Stretching zero-point energy of ammonia alane

Consider the 7 bonds of ammonia alane (SMILES [NH3+][AlH3-]), leaving out all other motion: 1 is Al–N (2.089 Å, a = 1.63 Å⁻¹); 2, 3 and 4 are N–H (1.023 Å, a = 2.12 Å⁻¹); 5, 6 and 7 are Al–H (1.603 Å, a = 1.33 Å⁻¹). With Δrᵢ a bond's extension and aᵢ its Morse parameter, let xᵢ = aᵢΔrᵢ ∈ ℝ, pᵢ = −i∂/∂xᵢ and yᵢ = 1 − exp(−xᵢ). Wilson's kinetic matrix and B3LYP/def2-SVP force constants, rounded and without couplings under 0.4%, give symmetric matrices g and f. In cm⁻¹, H = p·gp + y·fy, with

p·gp = 4.86p₁² + 80.6(p₂² + p₃² + p₄²) + 30.7(p₅² + p₆² + p₇²) − 3.1(p₁p₂ + p₁p₃ + p₁p₄) − 0.43(p₁p₅ + p₁p₆ + p₁p₇) − 3.2(p₂p₃ + p₂p₄ + p₃p₄) − (p₅p₆ + p₅p₇ + p₆p₇),
y·fy = 10300y₁² + 39000(y₂² + y₃² + y₄²) + 28300(y₅² + y₆² + y₇²) + 480(y₁y₂ + y₁y₃ + y₁y₄) + 1000(y₁y₅ + y₁y₆ + y₁y₇) + 1300(y₅y₆ + y₅y₇ + y₆y₇).

Bound its lowest eigenvalue E. All claims are about this model, not about experiment.

Bounds, including any figure marked "at least", are rounded outwards (lower ones down, upper ones up); within lower bounds, ε and d·η/2 are rounded up, and the bonds' energies down. The percentages below come from the printed numbers.

Uncoupled, each bond would be a Morse oscillator with energy √(gᵢᵢfᵢᵢ) − gᵢᵢ/4, in all 222.521 + 3·1752.814 + 3·924.425 = 8254.238. Since |2gᵢⱼpᵢpⱼ| ≤ ε(gᵢᵢpᵢ² + gⱼⱼpⱼ²) for ε = |gᵢⱼ|/√(gᵢᵢgⱼⱼ), and likewise for f, paying for the cross terms leaves the shares (0.709, 0.881, 0.881, 0.881, 0.948, 0.948, 0.948) of the gᵢᵢ and (0.874, 0.988, 0.988, 0.988, 0.924, 0.924, 0.924) of the fᵢᵢ. So E ≥ 175.26 + 3·1636.36 + 3·865.09 = 7679.61, and with one quantum in bond 1 the next level is at least 8024.96.

Completing a square with any vector field F(x) gives p·gp ≥ div F − F·g⁻¹F. Take F = N(y − η) for a matrix N with diagonal d, so that div F = Σdᵢ(1 − yᵢ), and put η = f⁻¹d/2. What remains is a quadratic form, and

E ≥ tr N − d·η/2 whenever f − Nᵀg⁻¹N ⪰ 0.

For N = diag(160.6, 1709.3, 1709.3, 1709.3, 928.8, 928.8, 928.8) that matrix has the pivots 4880, 2300, 1730, 0.486, 11.7, 0.667, 0.505, and E ≥ 8074.9 − 78.21. The choice N = √(gf) makes the matrix vanish. Its trace is half the sum of the harmonic frequencies 442.5, 1857.6, 1857.6, 1874.7, 3474.1, 3580.9, 3580.9, which before their rounding is at least 8334.215. It has d = (221.03, 1772.69, 1772.69, 1772.69, 931.70, 931.70, 931.70) and η = (0.00687, 0.0227, 0.0227, 0.0227, 0.0156, 0.0156, 0.0156), whose unrounded values give d·η/2 ≤ 82.912.

From above, take the product of exp(−bᵢ(1 − mᵢ)xᵢ + bᵢyᵢ), with b = (46.04, 22, 22, 22, 30.36, 30.36, 30.36) and means ⟨y⟩ = m = (0.007, 0.0227, 0.0227, 0.0227, 0.0156, 0.0156, 0.0156). Its energy is 4086.78 (kinetic) + 4086.21 (variances) + 82.96 (m·fm). Ritz's method multiplies it by polynomials in y. Each distance below is to the best opposite bound, 8251.303 or 8251.322, relative to the anharmonic correction 82.912.

method | bound | distance | time
N diagonal | ≥ 7996.69 | 307% | 30 ms
N on bonds that meet (31 entries) | ≥ 8251.16 | 0.20% | 40 ms
N full (49 entries) | ≥ 8251.303 | 0.023% | 20 ms
degree 0 (1 function) | ≤ 8256.0 | 5.7% | 50 ms
degree 2 (36 functions) | ≤ 8251.41 | 0.13% | 60 ms
degree 4 (330 functions) | ≤ 8251.323 | 0.024% | 80 ms
degree 6 (1716 functions) | ≤ 8251.322 | 0.023% | 200 ms

Temple's inequality cannot start, since 8024.96 is 226 below the trial energy. So 8251.303 ≤ E ≤ 8251.322 for ammonia alane, and the uncoupled value is too high by at least 2.9.

Forcing some entries of N to zero, and maximizing its trace again, shows what the 5 kinds of pair with the largest |NᵢⱼNⱼᵢ| are worth; the loss is the fall in the lower bound. Couplings are relative to the geometric mean of the diagonal, and the correlation of the y's is the Ritz state's.

pairs | bonds | in g | in f | correlation | loss
(2,3) (2,4) (3,4) | N–H, N–H | −0.020 | 0 | −0.010 | 100
(1,2) (1,3) (1,4) | Al–N, N–H | −0.078 | 0.012 | −0.029 | 76
(1,5) (1,6) (1,7) | Al–N, Al–H | −0.018 | 0.029 | −0.018 | 7.9
(5,6) (5,7) (6,7) | Al–H, Al–H | −0.016 | 0.023 | −0.019 | 8.1
(2,5) (2,7) (3,5) (3,6) (4,6) (4,7) | N–H, Al–H | 0 | 0 | 0.0001 | <0.3

For other masses, recalculate the full N, and the Ritz value at degree 6 with b and m adapted to the new g. A deuteron on bond 2 makes g₂₂ = 43.04 and 7782.508 ≤ E ≤ 7782.529. A deuteron on bond 5 makes g₅₅ = 15.92 and 7993.757 ≤ E ≤ 7993.775. In this model deuterium therefore prefers bond 2 (N–H), by at least 210 cm⁻¹.

Gaps and ratios use the printed bounds unless stated. Intermediate decimals and uncertified values are each rounded from full precision. The final lower bound is that of the full N, kept to eight decimals.